Quantum Max Cut on a graph with 7 vertices and 8 edges

On 7 qubits, hᵢⱼ = (1 − SWAPᵢⱼ)/2 projects on a singlet. Bound the top eigenvalue λ of Σ hᵢⱼ over the 8 edges 1–2, 2–3, 3–4, 4–5, 4–7, 5–6, 5–7, 6–7.

Bounds are rounded outwards (lower ones down, upper ones up). Percentages come from the printed bounds, and the share of λ that the matching achieves is rounded down.

Any state's score bounds λ from below. A maximum cut, {1,3,5,7} | {2,4,6}, misses 5–7, and scores 7/2 as a product state. Singlets on the matching 2–3, 4–7, 5–6 leave 1/4 on the other edges, and score 3 + 5/4 = 4.25.

From above, a star of d edges has Σh ≤ (d+1)/2, so the positive parts of 2⟨h⟩ − 1 form a fractional matching. Its dual, yᵢ + yⱼ ≥ 1 with y = 1/2 on every vertex, gives λ ≤ (8 + 3.5)/2 = 5.75.

Squares of Hermitian operators are nonnegative, and expand by h² = h and {hᵢⱼ, hᵢₖ} = (hᵢⱼ + hᵢₖ − hⱼₖ)/2.
  (3 − 2(h₁₂ + h₂₃))² = 9 − 6(h₁₂ + h₂₃) − 2h₁₃, weight 1
  (2 − (h₃₄ + h₄₅ + h₄₇))² = 4 − 2(h₃₄ + h₄₅ + h₄₇) − 0.5(h₃₅ + h₃₇ + h₅₇), weight 3
  (3 − 2(h₅₆ + h₅₇ + h₆₇))² = 9 − 6(h₅₆ + h₅₇ + h₆₇), weight 1
The weighted sum is ≥ 0, with constant 9 + 3×4 + 9 = 30. Dropping non-edges, each coefficient of −h should reach 6:
  1–2: 6
  2–3: 6
  3–4: 3×2 = 6
  4–5, 4–7: 3×2 = 6
  5–6, 6–7: 6
  5–7: 3×0.5 + 6 = 7.5
So λ ≤ 30/6 = 5.

Diagonalization certifies 4.89530 ≤ λ ≤ 4.89531. Measured from the lower end, the stars are 17% off and these squares 2.1%. At level k of a hierarchy, a semidefinite program finds the best sum of squares of degree-k polynomials in Paulis or swaps:
  Pauli level 1 (16 moments): λ ≤ 6.5001, 33% off
  swap level 1 (81 moments): λ ≤ 4.9081, 0.26% off
  Pauli level 2 (81 moments): λ ≤ 4.89594, 0.013% off
  swap level 2 (141 moments, 0.7 s): λ ≤ 4.89531, <0.001% off

Uncertified ⟨h⟩ at swap level 1 (in brackets, the top eigenstate), for one edge of each symmetry class: 0.80 (0.81) on 1–2, 0.67 (0.66) on 2–3, 0.58 (0.56) on 3–4, 0.68 (0.68) on 4–5, 0.74 (0.75) on 5–6, 0.01 (0.00) on 5–7.

Total spin 7/2 scores 0. For each lower total spin S, the top eigenvalue, and its bound from swap level 1 with ⟨hS²⟩ = S(S+1)⟨h⟩ imposed:
  S = 5/2, irrep [6,1], dimension 7 − 1 = 6: 2.289; bound 2.289
  S = 3/2, irrep [5,2], dimension 21 − 7 = 14: 3.813; bound 3.922
  S = 1/2, irrep [4,3], dimension 35 − 21 = 14: 4.895; bound 4.903
Only S = 1/2 has a bound reaching λ.

By the printed squares alone, the matching achieves 4.25/5 ≥ 85.0% of λ.